A vacancy with 18 nuclei, in a field

An electron spin 1/2 has H = 100 Sᶻ + Σ A S·I (model values, MHz) with 3 × ¹⁴N (I = 1, A = 24), 6 × ¹¹B (I = 3/2, A = 10), 3 × ¹¹B (I = 3/2, A = 8) and 6 × ¹⁴N (I = 1, A = 5). Bound the lowest energy E at M = Sᶻ + Σ Iᶻ = −14, 0 and 16.

Bounds are rounded outwards (lower ones down, upper ones up), and the pieces' minima and the coefficients in Hψ/ψ are rounded down. Gains and percentages come from the printed bounds.

A star of bonds has no sign problem, so by Perron–Frobenius each group's total spin K is maximal in the lowest state, K = (3, 9, 9/2, 6). Give each a piece A S·K + βSᶻ − μm, with m = Sᶻ + Kᶻ. These sum to H − μM if Σβ = 100 + 3μ, and then E ≥ μM + the sum of their minima. Their lower Breit–Rabi levels are −A/4 − μm − ½√(A²(K+½)² + 2Aβm + β²), or AK/2 ± β/2 − μm in the stretched states m = ±(K+½). With μ = 0, β = (66, 6, 19, 9) gives E ≥ −75.520 − 52.703 − 30.183 − 21.451 = −179.857 at every M.

Barta's bound is E ≥ min Hψ/ψ for any ψ > 0, with the off-diagonal elements made negative. View a group as 2K qubits with n up, and take ψ = Π zⁿ. To the diagonal energy, flip-flops add −Σ|A|z(2K − n)/2 with the electron up, and −Σ|A|n/(2z) with it down.

M = −14. The basis state Sᶻ = 1/2, Kᶻ = (−3, −9, −9/2, 2) gives E ≤ (100 − 24×3 − 10×9 − 8×9/2 + 5×2)/2 = −44. With μ = −2.3 the minima are:
  A = 24, β = 15.1, at m = −3/2: −6 − 3.45 − ½√(84² − 1087.2 + 15.1²) ≥ −48.810
  A = 10, β = 38, at m = −9/2: −2.5 − 10.35 − ½√(95² − 3420 + 38²) ≥ −54.830
  A = 8, β = 20, at m = −2: −2 − 4.6 − ½√(40² − 640 + 20²) ≥ −25.040
  A = 5, β = 20, at m = −9/2: −1.25 − 10.35 − ½√(32.5² − 900 + 20²) ≥ −23.393
So E ≥ −48.810 − 54.830 − 25.040 − 23.393 + 32.2 = −119.873. With z = (0.91, 0.32, 0.24, 0.14), Hψ/ψ is at least:
  electron up, Σn = 8: −171.16 + 22.92n₁ + 6.6n₂ + 4.96n₃ + 2.85n₄, least at (0, 0, 0, 8): −148.36
  electron down, Σn = 9: 64 − 25.187n₁ − 20.625n₂ − 20.667n₃ − 20.358n₄, least at (6, 0, 3, 0): −149.123
So E ≥ −149.123 by Barta. Diagonalizing 371 states certifies [−101.636, −101.635], with ⟨Kᶻ⟩ ≈ (−1.01, −5.27, −2.97, −4.80).

M = 0. The basis state Sᶻ = −1/2, Kᶻ = (3, 8, −9/2, −6) gives E ≤ −(100 + 24×3 + 10×8 − 8×9/2 − 5×6)/2 = −93. With μ = −1.8 the minima are:
  A = 24, β = 13, at m = 1/2: −6 + 0.9 − ½√(84² + 312 + 13²) ≥ −48.508
  A = 10, β = 38, at m = 1/2: −2.5 + 0.9 − ½√(95² + 380 + 38²) ≥ −53.680
  A = 8, β = 19, at m = −1: −2 − 1.8 − ½√(40² − 304 + 19²) ≥ −24.154
  A = 5, β = 24.6, at m = −3/2: −1.25 − 2.7 − ½√(32.5² − 369 + 24.6²) ≥ −21.926
So E ≥ −48.508 − 53.680 − 24.154 − 21.926 = −148.268. With z = (1.37, 1.37, 1, 1), Hψ/ψ is at least:
  electron up, Σn = 22: −351.94 + 28.44n₁ + 11.85n₂ + 8n₃ + 5n₄, least at (0, 1, 9, 12): −208.09
  electron down, Σn = 23: 64 − 20.76n₁ − 8.65n₂ − 8n₃ − 5n₄, least at (6, 17, 0, 0): −207.61
So E ≥ −208.09 by Barta. Diagonalizing 1710 states certifies [−133.430, −133.429], with ⟨Kᶻ⟩ ≈ (1.11, 1.11, 0.02, −2.00).

M = 16. The basis state Sᶻ = −1/2, Kᶻ = (3, 9, 9/2, 0) gives E ≤ −(100 + 24×3 + 10×9 + 8×9/2)/2 = −149. With μ = −1.3 the minima are:
  A = 24, β = 22, at m = 5/2: −6 + 3.25 − ½√(84² + 2640 + 22²) ≥ −53.198
  A = 10, β = 31, at m = 13/2: −2.5 + 8.45 − ½√(95² + 4030 + 31²) ≥ −53.245
  A = 8, β = 17, at m = 3: −2 + 3.9 − ½√(40² + 816 + 17²) ≥ −24.105
  A = 5, β = 26.1, at m = 7/2: −1.25 + 4.55 − ½√(32.5² + 913.5 + 26.1²) ≥ −22.444
So E ≥ −53.198 − 53.245 − 24.105 − 22.444 − 20.8 = −173.792. With z = (3.16, 8.99, 11.5, 19), Hψ/ψ is at least:
  electron up, Σn = 38: −2084.62 + 49.92n₁ + 49.95n₂ + 50n₃ + 50n₄, least at (6, 18, 9, 5): −186
  electron down, Σn = 39: 64 − 15.798n₁ − 5.557n₂ − 4.348n₃ − 2.632n₄, least at (6, 18, 9, 6): −185.738
So E ≥ −186 by Barta. Diagonalizing 203 states certifies [−160.252, −160.251], with ⟨Kᶻ⟩ ≈ (2.59, 7.20, 3.41, 3.22).

Each bound's distance from the upper end of E's enclosure, relative to that end's gain below the basis state. The last two bounds optimize a log ψ that is quadratic in the n's:
M | gain | pieces | Barta | quadratic, lower | quadratic, upper
−14 | 57.635 | 32% | 82% | −102.12 (0.84%) | −101.634 (<0.01%)
0 | 40.429 | 37% | 185% | −134.77 (3.3%) | −133.423 (0.015%)
16 | 11.251 | 120% | 229% | −163.24 (27%) | −160.222 (0.26%)